The order of the low levels of Be₃¹⁰⁺ (isosceles triangle with apex angle 120°, R = 0.8 bohr)

Two electrons move in the continuum around fixed nuclei: Be(1) and Be(3) are each a distance R from Be(2), at an angle of 120°, where R = 0.8. In atomic units Ĥ = h₁ + h₂ + 1/r₁₂, with h = −∇²/2 − 4/r_Be(1) − 4/r_Be(2) − 4/r_Be(3). Energies omit the nuclear repulsion, 2·16/0.8 + 16/1.3856 ≈ 51.547. The point group is C2v, with Be(1) at (0, 0.69, −0.13), Be(2) at (0, 0, 0.27) and Be(3) at (0, −0.69, −0.13). Levels are numbered 1¹A₁, 2¹A₁, … in each sector. How much of their order can be proved?

Bounds are rounded outwards (lower ones down, upper ones up). Gaps come from the printed numbers.

The states of h below −3.52 are counted by the eigenvalues above 1 of its Birman–Schwinger kernel. Expanding that in 1950 Sturmians, with a bound on the rest, shows that eigenvalue number 29 is at most 0.985, so there are only 28: 12×a₁ + 7×b₂ + 6×b₁ + 3×a₂. Gaussian orbitals |i⟩ approximate those, and 3×b₁ + 3×b₂ + 5×a₁ + a₂ more allow for correlation. Bounds on their residuals prove h ≥ Σ eᵢ|i⟩⟨i| − 3.52(1 − P), where P projects on all 40. These are the main ones used below, with their radius about the centre of charge, their mean inverse distance from each kind of centre (which shows where they sit) and their e:

orbital | √⟨r²⟩ | ⟨1/r_Be(1)⟩ | ⟨1/r_Be(2)⟩ | e
1a₁ | 0.522 | 1.58 | 3.38 | −18.707
1b₂ | 0.764 | 2.46 | 1.34 | −15.795
2a₁ | 0.741 | 2.15 | 2.35 | −14.248
1b₁ | 0.838 | 1.11 | 1.47 | −9.822
3a₁ | 0.86 | 1.25 | 1.38 | −9.542
2b₂ | 1.0 | 1.20 | 1.34 | −7.936
4a₁ | 1.2 | 0.97 | 1.19 | −7.824

Without repulsion a configuration has its bare energy, the sum of its e. A state with an electron outside P is only known to lie above −18.707 − 3.52 = −22.227, a ceiling on every bound from these orbitals. Bazley's projection restores part of the repulsion: by Cauchy–Schwarz, 1/r₁₂ is at least the operator that is (Q r₁₂ Q)⁻¹ on a set Q of configurations and 0 elsewhere, so that replacement lowers every level. Here Q holds all 1600 products, and the true Ĥ in the same space gives upper bounds (21 s). Each gap is relative to the level's distance below the one-electron ion at −18.690.

level | leading configuration (uncertified) | its bare energy | lower | upper | gap
1¹A₁ | (1a₁)² 97% | −18.707 − 18.707 = −37.414 | −35.564 | −35.426 | 0.82%
1³B₂ | 1a₁ 1b₂ over 99% | −18.707 − 15.795 = −34.502 | −33.417 | −33.376 | 0.28%
1¹B₂ | 1a₁ 1b₂ 98% | −18.707 − 15.795 = −34.502 | −32.886 | −32.782 | 0.74%
1³A₁ | 1a₁ 2a₁ over 99% | −18.707 − 14.248 = −32.955 | −31.752 | −31.694 | 0.45%
2¹A₁ | 1a₁ 2a₁ 78% | −18.707 − 14.248 = −32.955 | −31.265 | −31.098 | 1.3%
3¹A₁ | (1b₂)² 77% | −15.795 − 15.795 = −31.590 | −29.924 | −29.736 | 1.7%
2³B₂ | 1b₂ 2a₁ over 99% | −15.795 − 14.248 = −30.043 | −29.109 | −29.061 | 0.46%
2¹B₂ | 1b₂ 2a₁ 96% | −15.795 − 14.248 = −30.043 | −28.102 | −27.867 | 2.6%
1³B₁ | 1a₁ 1b₁ 99% | −18.707 − 9.822 = −28.529 | −27.367 | −27.329 | 0.44%
1¹B₁ | 1a₁ 1b₁ 98% | −18.707 − 9.822 = −28.529 | −27.176 | −27.096 | 0.95%
2³A₁ | 1a₁ 3a₁ 99% | −18.707 − 9.542 = −28.249 | −27.106 | −27.061 | 0.54%
4¹A₁ | 1a₁ 3a₁ 58% | −18.707 − 9.542 = −28.249 | −27.048 | −26.932 | 1.4%
5¹A₁ | (2a₁)² 55% | −14.248 − 14.248 = −28.496 | −26.863 | −26.700 | 2.0%
3³A₁ | 1a₁ 4a₁ 99% | −18.707 − 7.824 = −26.531 | −25.600 | −25.565 | 0.51%
3³B₂ | 1a₁ 2b₂ 98% | −18.707 − 7.936 = −26.643 | −25.578 | −25.519 | 0.86%

The same calculation puts every other level at −25.518 or above, so exactly 8·1 + 7·3 = 29 states lie lower, counting each level's spin and spatial degeneracy. The proved order is 1¹A₁ < 1³B₂ < 1¹B₂ < 1³A₁ < 2¹A₁ < 3¹A₁ < 2³B₂ < 2¹B₂ < 1³B₁ < {1¹B₁, 2³A₁} < 4¹A₁ < 5¹A₁ < {3³A₁, 3³B₂}, with overlapping enclosures in braces. Repulsion puts 4¹A₁ below 5¹A₁, although 1a₁ 3a₁ starts 0.247 above (2a₁)².

Separate Temple–Lehmann bounds with correlated Gaussians narrow 1¹A₁ to [−35.432712, −35.432594], 1³B₂ to [−33.3777257, −33.3776407] and 1¹B₂ to [−32.7872888, −32.7871934].

Where one configuration makes up at least half of both a triplet and a singlet of the same symmetry, the best of these enclosures test Hund's rule. The means are those of the pure configuration in each spin:

configuration | levels | ⟨r₁₂⟩ | ⟨1/r₁₂⟩ | singlet − triplet | lower level
1a₁ 1b₂ | 1³B₂, 1¹B₂ | 1.02, 0.721 | 1.12, 1.80 | [0.5903519, 0.5905323] | triplet
1a₁ 2a₁ | 1³A₁, 2¹A₁ | 0.905, 0.749 | 1.24, 2.10 | [0.429, 0.654] | triplet
1b₂ 2a₁ | 2³B₂, 2¹B₂ | 1.23, 0.663 | 0.945, 2.21 | [0.959, 1.242] | triplet
1a₁ 1b₁ | 1³B₁, 1¹B₁ | 0.962, 0.858 | 1.21, 1.50 | [0.153, 0.271] | triplet
1a₁ 3a₁ | 2³A₁, 4¹A₁ | 0.972, 0.895 | 1.20, 1.46 | [0.013, 0.174] | triplet